The dipole moment μ_y of HSBr from energy bounds alone

HSBr lies in the yz plane, with z pointing from S to Br and H on the +y side. It has S–H = 1.36 Å, S–Br = 2.24 Å and ∠HSBr = 95°. Ĥ is the Coulomb Hamiltonian of 14 electrons (38 more are frozen) in 9 orbitals: 15a′² 16a′² 17a′² 18a′² 6a″² 19a′² 7a″² of Hartree–Fock (RHF) in cc-pVDZ, and the 2 virtual combinations closest to the STO-3G space. Its rounded integrals define a finite-basis problem, not the continuum one. Energies are in mEh, with totals counted from E(RHF) = −2970.489 Eh. The Fock levels are 15a′ −1070 (59% on Br), 16a′ −920 (48% on S), 17a′ −584 (54% on S), 18a′ −497 (51% on Br), 6a″ −477 (61% on Br), 19a′ −425 (88% on Br), 7a″ −373 (59% on S), 20a′ 123 (57% on S) and 21a′ 370 (51% on H). Percentages are uncertified weights of orbitals on atoms and, below, of vectors in excitations i → a of the RHF determinant (only the largest are listed).

ψ is the lowest of 302 ¹A′ states (in Cs), and A is the dipole moment μ_y, Σqy over all charges q, about the centre of nuclear charge (in D). Operators are projected on these states. Enclose ⟨A⟩ in ψ from the concavity of the lowest energy of Ĥ + λA, using a sharp floor under the second level and these trial states, found anew at each λ in fixed orbitals: Ritz vectors in the Hartree–Fock determinant's Krylov spaces. Bounds are rounded outwards. Widths are taken from the printed bounds; other table entries, intermediate steps and diagnostics use unrounded values.

As exceptions, the worked example's bounds on ⟨A⟩, its δ, each λ* and ratios quoted in the text come from the printed numbers. The Ritz bound U is rounded up, and Temple's L down.

Shell by shell, RHF gives 4.753 (frozen electrons) − 2×0.242 (15a′) − 2×0.828 (16a′) − 2×1.295 (17a′) + 2×0.425 (18a′) + 2×0.082 (6a″) − 2×0.028 (19a′) + 2×0.055 (7a″) ≈ 1.09. A's spectrum lies between A₋ = −17.4 and A₊ = 12.5. With ψ as a trial state, the lowest ¹A′ level of Ĥ + λ(A − 1.1) obeys E₀(λ) ≤ E₀(0) + λ(⟨A⟩ − 1.1). So ⟨A⟩ is enclosed by a Ritz bound U ≥ E₀(0) and Temple's L = E − σ²/(β − E) ≤ E₀(±λ), where E and σ are a trial state's mean energy and spread. β is the second level (at λ = 0, 89% 19a′ → 20a′) rounded down, and is proved by an untimed Cholesky factorization after lifting the lowest state. λ is in mEh per D.

Krylov 4 (4 functions) has U = −39.04. At λ = 10, L = −42.736 − 21.145²/(187 + 42.736) ≈ −44.69, so ⟨A⟩ ≥ 1.1 + (−44.69 + 39.04)/10 ≈ 0.53. At λ = −10, L = −40.458 − 19.329²/(194 + 40.458) ≈ −42.06, so ⟨A⟩ ≤ 1.1 + (−39.04 + 42.06)/10 ≈ 1.41.
λ | E | σ | β | L | ⟨A⟩
−50 | −91.00 | 35.8 | 127 | −96.87 | ≤ 2.26
−20 | −46.66 | 22.1 | 187 | −48.76 | ≤ 1.59
−10 | −40.46 | 19.3 | 194 | −42.06 | ≤ 1.41
−5 | −39.13 | 18.8 | 195 | −40.64 | ≤ 1.42
−2 | −38.93 | 18.8 | 194 | −40.44 | ≤ 1.80
0 | −39.04 | 18.9 | 194 | −40.58 | –
2 | −39.36 | 19.1 | 193 | −40.94 | ≥ 0.15
5 | −40.23 | 19.7 | 191 | −41.92 | ≥ 0.52
10 | −42.74 | 21.1 | 187 | −44.69 | ≥ 0.53
20 | −51.89 | 25.3 | 172 | −54.74 | ≥ 0.31
50 | −115.24 | 45.6 | 78 | −125.99 | ≥ −0.64

Summed over excited states, the uncertified curvature −E₀″(0) is χ = 2×0.993²/512 (81% 19a′ → 21a′) + 2×1.53²/684 (39% 18a′ 19a′ → 20a′²) + 2×2.76²/695 (43% 17a′ → 21a′) + 2×2.07²/710 (25% 17a′ → 21a′) + … ≈ 0.0519. If the uncertainty δ = U − L(0) = 1.54 and χ stayed constant, ±λ would give a width of 2δ/λ + χλ, which is least, 0.80, at λ* = √(3.08/0.0519) ≈ 7.7. Of the actual 0.88, rounding aside, about 60% comes from curvature, 34% from the errors of L and the rest from the error of U. Upper bounds E cannot replace L: doing so at λ = ±0.1 would claim [0.9892, 0.9943], and miss the true 0.9873.

For each trial space, trying round λ in a range set by λ*, the excitation gap and A's spread, and with the width in units of 0.105, the distance from RHF's 1.092 to the uncertified true 0.987:
trial | dimension | ms each | δ | λ* | best λ tried | lower | upper | width
RHF | 1 | <0.1 | 240 | 96 | ±20 | −15 | A₊ | 260
Krylov 2 | 2 | 0.2 | 26 | 32 | ±20 | −1.6 | 3.1 | 45
Krylov 4 | 4 | 0.4 | 1.5 | 7.7 | ±10 | 0.53 | 1.41 | 8.4
Krylov 6 | 6 | 0.6 | 0.099 | 2.0 | ±2 | 0.88 | 1.09 | 2.0
Krylov 8 | 8 | 0.8 | 0.016 | 0.79 | ±1 | 0.945 | 1.030 | 0.81
Krylov 12 | 12 | 1 | 0.00018 | 0.083 | ±0.1 | 0.9829 | 0.9918 | 0.085

From Krylov 4 to Krylov 12, δ shrinks 8300-fold and the width 99-fold. The RHF value, 1.09172, is first excluded by Krylov 6, and Krylov 12 proves that correlation in this space lowers ⟨A⟩ by 0.0999 to 0.1089 D. ⟨A⟩ is positive, as Krylov 4 is the first to prove. Of the uncertified shift, −0.105, changes of occupation (chiefly 16a′ −0.006, 17a′ −0.023, 18a′ −0.036, 20a′ +0.048 and 21a′ +0.027) supply −0.076. The other −0.029 is off-diagonal, A_pq times the density matrix, with its largest terms from 17a′–21a′ (2×2.99×(−0.00944) ≈ −0.056), 16a′–17a′ (2×1.84×0.00571 ≈ 0.021) and 19a′–21a′ (2×1.02×(−0.0101) ≈ −0.021).

Varying S–Br, with new orbitals but λ kept near its best value above, Krylov 12 gives:
S–Br | RHF value | β − U | δ | λ | lower | upper
1.90 Å | 1.05 | 375 | 1.2×10⁻⁵ | ±0.05 | 0.9628 | 0.9660
2.24 Å | 1.09 | 233 | 0.00018 | ±0.1 | 0.9829 | 0.9918
2.60 Å | 1.12 | 135 | 0.0026 | ±0.2 | 0.957 | 0.994
3.00 Å | 1.16 | 73 | 0.018 | ±0.5 | 0.893 | 0.993
3.60 Å | 1.2 | 33 | 0.085 | ±0.5 | 0.70 | 1.07